Temple's bound for LiH₄⁶⁺ as an uneven chain

Nuclei 1–5, of charges 1, 1, 3, 1, 1, are fixed on the z axis at 0, 0.9, 1.5, 2.7 and 3.9. An electron in ℝ³, at distances r₁, …, r₅ from them, has H = −½Δ − 1/r₁ − 1/r₂ − 3/r₃ − 1/r₄ − 1/r₅ in atomic units. We enclose its ground energy E from a trial function's mean ⟨H⟩ and variance σ².

Bounds are rounded outwards (lower ones down, upper ones up), and gaps come from the printed numbers. Each basis's ⟨H⟩ and Eckart's numerator are rounded up, and ρ and Eckart's denominator down.

The point group is C∞v, and no two sites are equivalent. The distances, which the sums use unrounded, are
site | to 1 | to 2 | to 3 | to 4 | to 5 | others' charge/distance, summed | ⟨H⟩ in its 1s orbital
1 | 0 | 0.9 | 1.5 | 2.7 | 3.9 | 3.74 | −3.63
2 | 0.9 | 0 | 0.6 | 1.8 | 3 | 7.00 | −4.70
3 | 1.5 | 0.6 | 0 | 1.2 | 2.4 | 3.58 | −7.95
4 | 2.7 | 1.8 | 1.2 | 0 | 1.2 | 4.26 | −4.05
5 | 3.9 | 3 | 2.4 | 1.2 | 0 | 2.67 | −2.97

The ground state has no node, so the group leaves it unchanged, and all trial functions below are invariant too. If ρ is at most the next level of that symmetry, then ⟨(H−E)(H−ρ)⟩ ≥ 0, so E ≥ ⟨H⟩ − σ²/(ρ − ⟨H⟩) once ⟨H⟩ < ρ. Birman–Schwinger with N Sturmian shells on each of the 5 sites and a bounded tail certifies these floors under the first three such levels:
N | lowest | second | third | time
2 | −9.94 | −5.59 | −5.03 | 20 ms
4 | −8.53 | −4.66 | −4.08 | 20 ms
6 | −8.22 | −4.50 | −3.89 | 30 ms
8 | −8.13 | −4.47 | −3.83 | 60 ms
12 | −8.08 | −4.45 | −3.79 | 0.1 s
20 | −8.052 | −4.445 | −3.778 | 1.3 s
So take ρ = −4.45.

As a first trial function u, add up
2e^(−10r₂²);
4e^(−1.2r₃²) + 10e^(−10r₃²).
With T = −½Δ and V = T − H, normalized u has ⟨T⟩ = 4.08, ⟨V⟩ = 11.83, ‖Tu‖² = 60.7, 2⟨Tu,Vu⟩ = 178.7 and ⟨V²⟩ = 204.2. So ⟨H⟩ is in [−7.75, −7.74] and σ² = ‖Hu‖² − ⟨H⟩² ≈ 60.7 − 178.7 + 204.2 − 60.0, from unrounded integrals, is at most 26.2, which gives E ≥ −7.75 − 26.2/3.29 ≥ −15.8.

Now give each site Gaussians with exponents 0.25×2.5ʲ, j = 0–31 for s, 1–10 for p, 1–6 for d and 2–4 for f, and keep their combinations of that symmetry; the interval integrals take 8.5 s. Temple uses the Ritz vector, and Lehmann's bound is Temple's maximized over the basis, which grows in j or in angular momentum, whichever gives the smaller σ². The split is the percentage of σ² within 0.04 of a site, from 0.04 to 0.4, and beyond 0.4 (uncertified).
basis | size | ⟨H⟩ | σ² ≤ | split | Temple | Lehmann | its gap/(−E)
s, j≤3 | 20 | −7.678 | 23.0 | 42/52/6 | −14.81 | −10.88 | 40%
s, j≤6 | 35 | −8.026 | 14.9 | 88/12/<1 | −12.20 | −9.92 | 24%
s, j≤10 | 55 | −8.036 | 3.03 | 94/5/1 | −8.89 | −8.69 | 8.1%
s, j≤15 | 80 | −8.036 | 0.460 | 66/28/6 | −8.17 | −8.16 | 1.5%
s, j≤20 | 105 | −8.0369 | 0.187 | 17/68/15 | −8.090 | −8.077 | 0.50%
sp, j≤20 | 155 | −8.0436 | 0.0428 | 72/18/10 | −8.056 | −8.055 | 0.14%
sp, j≤25 | 180 | −8.04365 | 0.0154 | 22/51/27 | −8.0480 | −8.0476 | 0.049%
spd, j≤25 | 210 | −8.043913 | 0.00350 | 89/7/4 | −8.04489 | −8.04486 | 0.012%
spd, j≤31 | 240 | −8.043913 | 0.000615 | 38/38/24 | −8.04409 | −8.04407 | 0.0020%
spdf, j≤31 | 255 | −8.043914 | 0.000479 | 46/28/26 | −8.04405 | −8.04404 | 0.0016%
In the last row Temple's bound is 0.000479/3.59 ≈ 0.00013 under ⟨H⟩, and beats the Sturmian floor −8.052.

Raising the top exponent from 2384 to 232831 divides σ² by 6.6 and lifts Temple's bound by 0.72, while the unrounded ⟨H⟩ moves by 5×10⁻⁵. A missing cusp costs variance in proportion to (charge × ψ)² at the site. The best ψ has |ψ| = 0.067 at {1}, |ψ| = 0.82 at {2}, |ψ| = 3.0 at {3}, |ψ| = 0.10 at {4} and |ψ| = 0.0027 at {5}, which, counting every site, predicts shares of <1%, 1%, 99%, <1% and <1%; within 0.04 of the sites, the row s, j≤10 has <1%, 1%, 99%, <1% and <1%. In the row s, j≤3, Lehmann's vector cuts Temple's error, measured from −8.043914, 2.4-fold although only 52% of it is the wanted state; 12% is the last row's second Ritz state, at −4.44.

Leaving out some of the 255 functions moves the two unrounded bounds as follows:
left out | ⟨H⟩ rises by | Lehmann falls by
j>10 | 4.5×10⁻⁵ | 0.46
exponents up to 0.625 | 0.00049 | 0.00082
p | 0.0014 | 0.0057
d | 0.00010 | 0.0016
f | 1.1×10⁻⁶ | 3.2×10⁻⁵
those on {1} | 7.2×10⁻⁵ | 0.00013
those on {2} | 0.0048 | 0.010
those on {3} | 0.32 | 1.5
those on {4} | 0.00028 | 0.00037
those on {5} | 3.6×10⁻⁷ | 2.5×10⁻⁶

With ρ = −5.59 from N = 2, Temple's last gap would be 0.00020 in place of 0.00013. Lehmann's method with two levels under ρ = −3.78 gives E ≥ −8.04402. Its floor for the second level of this symmetry, with the second Ritz value, puts that level in [−4.44347, −4.44329], which is [3.60044, 3.60073] above E. By Eckart's inequality, at most (⟨H⟩ − E)/(ρ − E) ≤ 0.00011/3.59 ≤ 3.1×10⁻⁵ of the last Ritz vector's squared norm lies outside the true state. Altogether −8.04402 ≤ E ≤ −8.043914.